Bounds on the magnetization curve of the spin-1/2 Heisenberg antiferromagnet on a bond-depleted square lattice, J = (1, 1/2, 1/3)

Spins 1/2 sit on an infinite square lattice with 1/8 of its bonds removed. Its 2D cell has four sites (A1, A2, B1, B2), and B1(1,0) is B1 shifted by (1,0) cells. Each cell's seven bonds form three symmetry classes:
class 1, J₁ = 1: A1–B1, A1–B1(1,0), A2–B2, A2–B2(−1,0) (making chains)
class 2, J₂ = 1/2: A1–B2, A2–B1 (making dimers)
class 3, J₃ = 1/3: A1–A2(0,−1) (making dimers)
H = Σ J Sᵢ·Sⱼ − h Σ Sᶻᵢ counts each bond once, with ħ = 1. Bound the ground-state energy per site e at every h ≥ 0, and the field h* at which all spins become polarized.

Decimal bounds and ranges are rounded outwards (lower ends down, upper ends up). Gaps and the trial energy's size come from the rounded bounds.

Let c₁, c₂, c₃ be the mean of ⟨S·S⟩ over each class, and m that of ⟨Sᶻ⟩, which by site letter is m = (1/2)m(A) + (1/2)m(B). Then e = c₁ + (1/4)c₂ + (1/12)c₃ − hm. A piece with total spin T has Tᶻ ≤ T, so any rising line under its levels, plotted against T, is an operator inequality in Tᶻ. Averaged over the piece's symmetry copies, it holds for these means in any state. S₁, S₂, … are a piece's spins as listed, and a sum of spins shares its letter with its quantum number.

The bond A1–B1 has levels −3/4, 1/4 at T = 0, 1, so c₁ ≥ max[−3/4, m(A) + m(B) − 3/4].
The bond A1–B2 likewise gives c₂ ≥ max[−3/4, m(A) + m(B) − 3/4].
The bond A1–A2(0,−1) likewise gives c₃ ≥ max[−3/4, 2m(A) − 3/4].
(a) On the three-arm star {A1, B1, B2, B1(1,0)}, K = S₂+S₃+S₄ and T = S₁+K give S₁·K = (1/2)T(T+1) − (1/2)K(K+1) − 3/8. Its lowest level for each T is −3/4, −5/4, 3/4 at T = 0, 1, 2, and Tᶻ averages to m(A) + 3m(B). So
  2c₁ + c₂ ≥ max[−5/4, 2m(A) + 6m(B) − 13/4].
(b) The three-arm star {A1, B1, A2(0,−1), B1(1,0)} has the levels of (a), and Tᶻ averages to 2m(A) + 2m(B). So
  2c₁ + c₃ ≥ max[−5/4, 4m(A) + 4m(B) − 13/4].
(c) On the two-arm star {A1, B1, B1(1,0)}, K = S₂+S₃ and T = S₁+K give S₁·K = (1/2)T(T+1) − (1/2)K(K+1) − 3/8. Its lowest level for each T is −1, 1/2 at T = 1/2, 3/2, and Tᶻ averages to m(A) + 2m(B). So
  2c₁ ≥ max[−1, (3/2)m(A) + 3m(B) − 7/4].
(d) On the square {A1, A2, B1, B2} (opposite corners first), K = S₁+S₂, L = S₃+S₄ and T = K+L give K·L = (1/2)T(T+1) − (1/2)L(L+1) − (1/2)K(K+1). Its lowest level for each T is −2, −1, 1 at T = 0, 1, 2, and Tᶻ averages to 2m(A) + 2m(B). So
  2c₁ + 2c₂ ≥ max[−2, 2m(A) + 2m(B) − 2, 4m(A) + 4m(B) − 3].

Minimizing e under these, with c₁ ≤ 1/4, c₂ ≤ 1/4, c₃ ≤ 1/4, |m(A)| ≤ 1/2 and |m(B)| ≤ 1/2, gives a broken line:
h | optimal c₁, c₂, c₃ | optimal m(A), m(B) | e ≥
0 to 5/3 | −1/2, −1/4, −1/4 | 0, 1/4 | −7/12 − (1/8)h
5/3 to 20/9 | −7/20, −1/4, −11/20 | 1/10, 3/10 | −11/24 − (1/5)h
20/9 to 49/18 | −1/4, −1/4, −5/12 | 1/6, 1/3 | −25/72 − (1/4)h
above 49/18 | 1/4, 1/4, 1/4 | 1/2, 1/2 | 1/3 − (1/2)h
As e is concave in h, and its slope is at least −1/2, only the corners need proof, each by a positive combination of the inequalities:
  h = 0: e = (1/4)(2c₁ + c₂) + (1/12)(2c₁ + c₃) + (1/3)c₁ ≥ −5/16 − 5/48 − 1/6 = −7/12
  h = 5/3: e = (7/12)(c₁ − m(A) − m(B)) + (1/12)(2c₁ + c₃) + (1/4)(c₁ + c₂ − m(A) − m(B)) ≥ −7/16 − 5/48 − 1/4 = −19/24
  h = 20/9: e = (19/36)(c₁ − m(A) − m(B)) + (1/12)(c₃ − 2m(A)) + (1/18)(4c₁ − 3m(A) − 6m(B)) + (1/4)(c₁ + c₂ − m(A) − m(B)) ≥ −19/48 − 1/16 − 7/36 − 1/4 = −65/72
  h = 49/18: e = (7/9)(c₁ − m(A) − m(B)) + (1/4)(c₂ − m(A) − m(B)) + (1/12)(c₃ − 2m(A)) + (1/18)(4c₁ − 3m(A) − 6m(B)) ≥ −7/12 − 3/16 − 1/16 − 7/36 = −37/36

Trial states give upper bounds. In the cone state the spins have azimuth 0° at A1, 0° at A2, 180° at B1, 180° at B2, advancing by 0° and 180° per cell along the axes, and one polar angle θ. So e ≤ −(1/3) sin²θ + (1/3) cos²θ − (1/2)h cos θ, which is least at cos θ = (3/8)h, up to 1.
State 1 has all spins up: c₁ = 1/4, c₂ = 1/4, c₃ = 1/4 and m = 1/2, so e ≤ 1/3 − (1/2)h.

The pieces are added one at a time below. Gaps are relative to 0.333, the size of the trial energy at h = 0. The last column is what the inequalities allow once e is at most the trial energy, before that is rounded.
h | e ≥ from bonds | with (a) | with (b) | with (c) | with (d) | e ≤ | gap | m over its saturated value
0 | −1.000 | −0.750 | −0.667 | −0.584 | −0.584 | −0.333 (cone) | 75% | ≤ 0.52
0.5 | −1.000 | −0.750 | −0.667 | −0.646 | −0.646 | −0.356 (cone) | 87% | ≤ 0.61
1 | −1.000 | −0.750 | −0.723 | −0.723 | −0.709 | −0.427 (cone) | 85% | ≤ 0.70
1.5 | −1.000 | −0.834 | −0.806 | −0.806 | −0.771 | −0.544 (cone) | 68% | ≤ 0.80
2 | −1.000 | −0.917 | −0.889 | −0.889 | −0.859 | −0.708 (cone) | 45% | 0.12 to 0.89
2.5 | −1.000 | −1.000 | −0.989 | −0.984 | −0.973 | −0.919 (cone) | 16% | 0.30 to 0.98

Above h = 49/18 the lower bound equals the polarized state's energy, so h* ≤ 49/18. The cone is lower than that state up to h = 8/3. Small tilts εu, with u = 7, 7, −6, −6 on A1, A2, B1, B2 and reversed with each step along the second axis, do better. As Σ(uᵢ − uⱼ)² is 676, 338 and 196 by class, they change a cell's energy by ε²/2 times hΣSᵢuᵢ² − ΣJSᵢSⱼ(uᵢ − uⱼ)² = 85h − 2731/12, which is negative for h < 2731/1020. So 2.677 ≤ h* ≤ 2.723.